A strict-correlation bound on the ground state of six electrons hopping on 12 sites of a triangular lattice

A finite lattice model has six spin-polarized electrons, at most one per site. Along two unit vectors at 60°, the sites are A (0,0), B (1,0), C (2,0), D (3,0), E (1,1), F (2,1), G (0,2), H (1,2), J (2,2), K (3,2), L (1,3), M (0,4):

  A B C D
     E F
    G H J K
       L
      M

The Coulomb pair energy 36/r is rounded to w = 36, 21, 18, 14, 12, 10, 10, 9, 8 at squared distances r² = 1, 3, 4, 7, 9, 12, 13, 16, 19. An attraction −w to F (−50 on the site itself) gives the rounded site energies v = A −14, B −21, C −36, D −36, E −36, F −50, G −21, H −36, J −36, K −21, L −21, M −14. With n_i counting the particles on site i, the Hamiltonian is Ĥ = T + Σ v_i n_i + W, where W is the total repulsion and T hops with amplitude −t = −10 along the bonds AB, BC, BE, CD, CE, CF, DF, EF, EG, EH, FH, FJ, GH, HJ, HL, JK, JL, LM. E₀ is its lowest eigenvalue.

Bounds are rounded outwards (lower ones down, upper ones up). Gaps come from the printed numbers.

The pair energies are
   B  C  D  E  F  G  H  J  K  L  M
A 36 18 12 21 14 18 14 10  8 10  9
B    36 18 36 21 21 18 14 10 12 10
C       36 36 36 18 21 18 14 14 10
D          21 36 14 18 21 18 14 10
E             36 36 36 21 14 18 14
F                21 36 36 21 21 14
G                   36 18 12 21 18
H                      36 18 36 21
J                         36 36 18
K                            21 14
L                               36

Upper bounds. Without hopping, the best configuration (list of occupied sites) is ADFGKM, with repulsion 239 and site energy −156, so E₀ ≤ 83. A trial vector from diagonalizing 924 states gives E₀ ≤ 26.75, with ⟨n⟩ = A 0.92, B 0.29, C 0.45, D 0.76, E 0.38, F 0.26, G 0.23, H 0.43, J 0.33, K 0.88, L 0.20, M 0.89 (rounding makes them total 6.02). Gaps are relative to the 56.25 that hopping gains.

Lower bounds. For any potential u, Ĥ = (T + Σ (v_i + u_i) n_i) + (W − Σ u_i n_i). The first part describes free fermions, and is at least the sum of its lowest filled levels, which are rounded down here. The second is classical, and is at least its minimum over the 924 configurations.
1. Take u = 0. The filled levels sum to −76.72 − 52.42 − 45.22 − 34.89 − 31.08 − 25.45 = −265.78. The classical minimum is 228, at ABDGKM. So E₀ ≥ −37.78 (gap 115%).
2. Take u = −v, which leaves bare hopping. The filled levels sum to −38.16 − 21.24 − 11.69 − 9.48 − 6.19 + 1.37 = −85.39. The classical minimum is 239 − 156 = 83, at ADFGKM. So E₀ ≥ −2.39 (gap 52%).
3. Take the mean field of the trial occupations, Σ_{j≠i} w_ij ⟨n_j⟩, rounded and shifted: u = (0, 49, 51, 25, 60, 74, 43, 56, 59, 10, 55, 1). The filled levels sum to −22.78 − 16.33 − 15.64 − 13.83 − 5.58 + 8.84 = −65.32. The classical minimum is 343 − 331 = 12, at BCFGJL. So E₀ ≥ −53.32 (gap 142%).
4. Maximize over u, which is Kohn–Sham theory with the strictly correlated functional, and round: u = (0, 28, 35, 21, 42, 48, 16, 40, 39, 8, 30, 7). The filled levels sum to −37.99 − 22.36 − 18.80 − 16.22 − 12.01 − 4.93 = −112.31. The classical minimum is 265 − 135 = 130, at ABDHJM (tied with 14 others). So E₀ ≥ 17.69 (gap 16%).

Before u is rounded, mixtures of the free ground states and of the classical minima share one density, A 0.91, B 0.30, C 0.44, D 0.69, E 0.35, F 0.30, G 0.35, H 0.37, J 0.35, K 0.87, L 0.26, M 0.81 (uncertified). The determinant of the filled levels is itself a trial state, with energy at most 29.2. The gap of 9.06 has two sources: the trial vector lies 1.75 above step 4's sum of levels and 7.31 above its classical minimum. Eight of the vector's likeliest configurations are
configuration | repulsion W | Σu | W − Σu above its minimum | probability
ACDHKM | 241 | 111 | 0 | 0.090
ADEHKM | 248 | 118 | 0 | 0.076
ADEJKM | 247 | 117 | 0 | 0.054
ABDHKM | 234 | 104 | 0 | 0.052
ACDJKM | 252 | 110 | 12 | 0.027
ACDGKM | 229 | 87 | 12 | 0.026
ADEKLM | 240 | 108 | 2 | 0.025
ACFGKM | 245 | 114 | 1 | 0.023

Changing the hopping, with u optimized anew and each gap relative to that hopping's gain:
t | E₀ ≥, with u = 0 | E₀ ≥, best u | E₀ ≤ | gap
1 | −2.5 | 79.92 | 81.86 | 170%
2 | −3.7 | 75.04 | 78.57 | 80%
8 | −25.1 | 33.24 | 41.55 | 20%
10 | −37.8 | 17.69 | 26.75 | 16%
20 | −112.3 | −63.70 | −52.42 | 8.3%
80 | −618.2 | −571.09 | −557.79 | 2.1%